Local-energy lower bounds in the S sector of charges −2, −3, +3 with masses 4, 1, 6

Particles 1, 2 and 3 have charges −2, −3, +3 and masses 4, 1, 6, and move in continuous space. With ħ = 1,
H = p₁²/8 + p₂²/2 + p₃²/12 − 6/r₁ − 9/r₂ + 6/r₁₂,
where r₁ and r₂ are measured from particle 3 and p₃ = −p₁ − p₂.
The S sector has L = 0 and even parity. Its continuum starts at E∞ = −43.2, the 1s energy of the pair (1, 3), whose reduced mass is 2.4. Bound the bottom E₁ of its spectrum from below without knowing any higher level, with gaps relative to the binding energy B = E∞ − E₁.

Bounds and the final range are rounded outwards (lower ends down, upper ends up). Gaps come from the printed numbers.

Barta's inequality. Take φ = exp(−S), which needn't be normalizable. Writing ψ = φf gives ⟨H⟩ = ∫ |φ|² Σᵢ|∇ᵢf|²/(2mᵢ) + ⟨Hφ/φ⟩, so E₁ is at least the infimum of the local energy Hφ/φ = V + Σᵢ(ΔᵢS − |∇ᵢS|²)/(2mᵢ). The poles of the potential V cancel if S's slope in each distance is exactly that pair's reduced mass times its attraction, here 2.4 × 6, (6/7) × 9 and −0.8 × 6. That gives S₀ = 14.4r₁ + (54/7)r₂ − 4.8r₁₂ and, with θᵢ the angle at particle i,
Hφ/φ = −3231/35 + 17.28 cos θ₁ + (1296/35) cos θ₂ − (648/35) cos θ₃.
This is least on a straight line, since a stationary triangle would need all three cosines' coefficients to share a strict sign. With particle 1, 2 or 3 in the middle it is −91.08, −22851/175 or −3411/175, so E₁ ≥ −22851/175. Dropping the repulsion and p₃² gives −112.5, which is better. From above, 126 Hylleraas terms give E₁ ≤ −48.812, which sets the scale B ≈ 5.612.

Cubic corrections. Take S = S₀ + P/(ℓ² + r₁² + r₂²) with ℓ = 0.3, where the cubic P leaves those slopes unchanged wherever two particles meet. Hφ/φ is concave in P, so the best P solves a convex problem. Its terms were dropped one at a time, always the one least missed on a sample of triangles. The table admits them in the reverse order, and gives the best bound so far:
term added | E₁ ≥ | gap/B
r₁₂² | −22851/175 | 15
r₁(r₂² − r₁₂²) | −101.9 | 9.5
r₂³ | −87.5 | 6.9
r₁³ | −85.2 | 6.5
r₂(r₁² − r₁₂²) | −83.6 | 6.2
r₁₂³ | −78.5 | 5.3
[r₁r₂(r₁ + r₂ − r₁₂) + r₁₂(r₁² + r₂²)/2] | −71.5 | 4.0
r₂² | −69.8 | 3.7
r₁² | −69.1 | 3.6
r₁₂(r₁² − r₂²) | −69 | 3.6
With all the terms, ℓ = 0.07 gives −73.9, ℓ = 0.1 gives −72.3 and ℓ = 0.8 gives −80.4.

Certificates. Clearing denominators turns Hφ/φ − E into a polynomial of degree 11, and its Bernstein coefficients are checked to be nonnegative on boxes of size and shape that cover all triangles, however large. With P's coefficients rounded, which can cost a little,
P = 0.7r₁₂² − 3.8r₁(r₂² − r₁₂²) proves E₁ ≥ −102.1;
P = 1.4r₁₂² − 1.7r₁³ − 3.2r₂³ − 1.6r₁(r₂² − r₁₂²) proves E₁ ≥ −86.8;
P = 0.6r₂² + 1.23r₁₂² − 8.57r₁³ − 7.57r₂³ − 4.28r₁₂³ − 6.23r₁(r₂² − r₁₂²) − 5.86r₂(r₁² − r₁₂²) + 7.13[r₁r₂(r₁ + r₂ − r₁₂) + r₁₂(r₁² + r₂²)/2] proves E₁ ≥ −70. On a few triangles, the local energy of S₀ compares as follows with that for the last P, whose three parts use the unrounded slopes:
r₁, r₂, r₁₂ | Hφ/φ for S₀ | S's three slopes | V | terms linear in S | quadratic term | Hφ/φ
0.1, 0.2, 0.1 | −91 | 13.2, 4.41, −1.14 | −45 | 64 | −57 | −38
0.1, 0.2, 0.3 | −19 | 14.4, 5.96, 0.165 | −85.0 | 77.5 | −51.0 | −58.5
0.1, 0.5, 0.4 | −91 | 14.4, −0.100, 1.89 | −63 | 61 | −38 | −40
0.1, 0.5, 0.6 | −19 | 15.6, 1.45, 0.0217 | −68 | 64 | −48 | −52
0.2, 0.1, 0.1 | −131 | 9.12, 7.82, −1.09 | −60 | 102 | −72 | −30
0.2, 1, 1 | −56 | 15.3, 0.0125, 0.610 | −33 | 31 | −50 | −52
0.5, 0.2, 0.4 | −100 | 5.13, 8.28, 2.25 | −42 | 56 | −50 | −36
0.6, 0.8, 1 | −52 | 11.1, 1.96, 1.27 | −15 | 3 | −33 | −45

What holds the cubic bound down at ℓ = 0.3. The dual optimum (uncertified) is a distribution over the triangles where Hφ/φ is least. Each row merges nearby triangles and shows the heaviest:
weight | r₁, r₂, r₁₂
51% | 0.179, 0.234, 0.354
15% | ≈ 0, 0.210, 0.210 (flat)
15% | 0.0677, 0.0677, ≈ 0 (flat)
11% | infinitely large, as 1.00 : 1.00 : ≈ 0 (flat)
6% | infinitely large, as 1.00 : ≈ 0 : 1.00 (flat)
2% | 0.177, ≈ 0, 0.177 (flat)
< 1% | all others

Higher degrees. Take S = S₀ + P/(ℓ² + r₁² + r₂²)ⁿ, with P of degree 2n + 1 and ℓ from a coarse scan:
n | coefficients | ℓ | E₁ ≥ | gap/B | seconds
1 | 10 | 0.3 | −69 | 3.6 | 0.6
2 | 40 | 0.2 | −51.11 | 0.41 | 3
3 | 98 | 0.1 | −49.335 | 0.093 | 30
So −49.335 ≤ E₁ ≤ −48.812. The binding energy lies between 5.612 and 6.135.